The third gap of the optical superlattice 10 cos 4x − 12 cos 6x

An atom on the infinite line has H = −d²/dx² + V with V = 10 cos 4x − 12 cos 6x, of period π, in recoil units. Bound the gap between bands 3 and 4.

Bounds are rounded outwards (lower ones down, upper ones up). Percentages, and bounds on the gap for this V, come from the printed numbers.

V is even, so by Floquet theory gap n lies between the levels aₙ and bₙ that grow out of cos nx and sin nx. Here they are a₃ and b₃, of antiperiod π. Subdividing the period proves V ≥ v = −18.2, against −22 from the amplitudes alone.

a₃ is the second level among cos x, cos 3x, cos 5x, …, where
V cos x = 5 cos 3x − cos 5x − 6 cos 7x
V cos 3x = 5 cos x − 6 cos 3x + 5 cos 7x − 6 cos 9x
V cos 5x = −cos x + 5 cos 9x − 6 cos 11x
V cos 7x = −6 cos x + 5 cos 3x + 5 cos 11x − 6 cos 13x
Twice the mean of f(H − E)g, for f and g up to cos 7x, is the matrix

  [1 − E, 5, −1, −6]
  [5, 3 − E, 0, 5]
  [−1, 0, 25 − E, 0]
  [−6, 5, 0, 49 − E]

At E = 7.08 its pivots in Gaussian elimination (exact in sign) are −6.08, 0.0318, −3.15 and 50.0. As two are negative, min–max gives a₃ < 7.08. On the omitted waves H − E ≥ q² + v − E, where q ≥ 9 is the wave number. So the Schur complement is at least the matrix minus Σ uuᵀ/(q² + v − E), with u each wave's column of couplings. For the lower bound take E = 6.72:

omitted | u | denominator
cos 9x | (0, −6, 5, 0) | 81 − 18.2 − 6.72 = 56.08
cos 11x | (0, 0, −6, 5) | 121 − 18.2 − 6.72 = 96.08
cos 13x | (0, 0, 0, −6) | 169 − 18.2 − 6.72 = 144.08

The entries that change are
(2, 2): −3.72 − 36/56.08 ≈ −4.36194
(2, 3): 0 + 30/56.08 ≈ 0.53495
(3, 3): 18.28 − 25/56.08 − 36/96.08 ≈ 17.45952
(3, 4): 0 + 30/96.08 ≈ 0.31224
(4, 4): 42.28 − 25/96.08 − 36/144.08 ≈ 41.76994

The pivots become −5.72, 0.00869, 4.40 and 25.9. As only one is negative, a₃ ≥ 6.72.

b₃ is the second level among sin x, sin 3x, sin 5x, …, where
V sin x = −5 sin 3x + 11 sin 5x − 6 sin 7x
V sin 3x = −5 sin x + 6 sin 3x + 5 sin 7x − 6 sin 9x
V sin 5x = 11 sin x + 5 sin 9x − 6 sin 11x
V sin 7x = −6 sin x + 5 sin 3x + 5 sin 11x − 6 sin 13x
Up to sin 7x the matrix is

  [1 − E, −5, 11, −6]
  [−5, 15 − E, 0, 5]
  [11, 0, 25 − E, 0]
  [−6, 5, 0, 49 − E]

At E = 14.9 its pivots are −13.9, 1.90, 10.6 and −0.0962. As two are negative, b₃ < 14.9. For the lower bound take E = 14.33:

omitted | u | denominator
sin 9x | (0, −6, 5, 0) | 81 − 18.2 − 14.33 = 48.47
sin 11x | (0, 0, −6, 5) | 121 − 18.2 − 14.33 = 88.47
sin 13x | (0, 0, 0, −6) | 169 − 18.2 − 14.33 = 136.47

The entries that change are
(2, 2): 0.67 − 36/48.47 ≈ −0.0727
(2, 3): 0 + 30/48.47 ≈ 0.6189
(3, 3): 10.67 − 25/48.47 − 36/88.47 ≈ 9.7473
(3, 4): 0 + 30/88.47 ≈ 0.3391
(4, 4): 34.67 − 25/88.47 − 36/136.47 ≈ 34.1236

The pivots become −13.3, 1.80, 12.0 and 0.154. As only one is negative, b₃ ≥ 14.33.

So 7.25 ≤ b₃ − a₃ ≤ 8.18. With other numbers of waves in each sector:

waves | a₃ | b₃ | uncertainty/gap | time
2 | [6.13, 7.10] | [6.7, 16.7] | 143% | 3 ms
3 | [6.72, 7.08] | [13.3, 15.9] | 39% | 2 ms
4 | [6.72, 7.08] | [14.33, 14.90] | 12% | 2 ms
5 | [6.8062, 6.8076] | [14.470, 14.519] | 0.66% | 2 ms
6 | [6.8062, 6.8075] | [14.476, 14.492] | 0.23% | 2 ms
7 | [6.80630, 6.80694] | [14.47772, 14.47856] | 0.019% | 2 ms
8 | [6.8063532, 6.8063553] | [14.477781, 14.477873] | 0.0012% | 2 ms
9 | [6.8063533, 6.8063546] | [14.477787, 14.477800] | 0.00019% | 2 ms

The gap therefore lies in [7.6714324, 7.6714467]. Against b₃ ≈ 14.478, the upper bound from four waves, 14.898, is 0.420 too high and the lower one, 14.334, is 0.144 too low. Using the smallest denominator throughout would leave it 0.185 too low. Aronszajn's projection of V − v on the same waves leaves it 0.108 too low.

Perturbatively, a₃ − b₃ is about twice the amplitude for scattering from wave number −3 to 3. Keeping only forward steps:
−3 → 3: −6
Twice that is about −12.0, which is 1.56 times the true value.

Changing one amplitude:

amplitude of cos 6x | a₃ − b₃
12 | [7.67, 7.68]
0 | 0, as the period shortens
−6 | [−3.75, −3.74]
−12 | [−7.68, −7.67]
−24 | [−16.4, −16.3]
−36 | [−25.5, −25.4]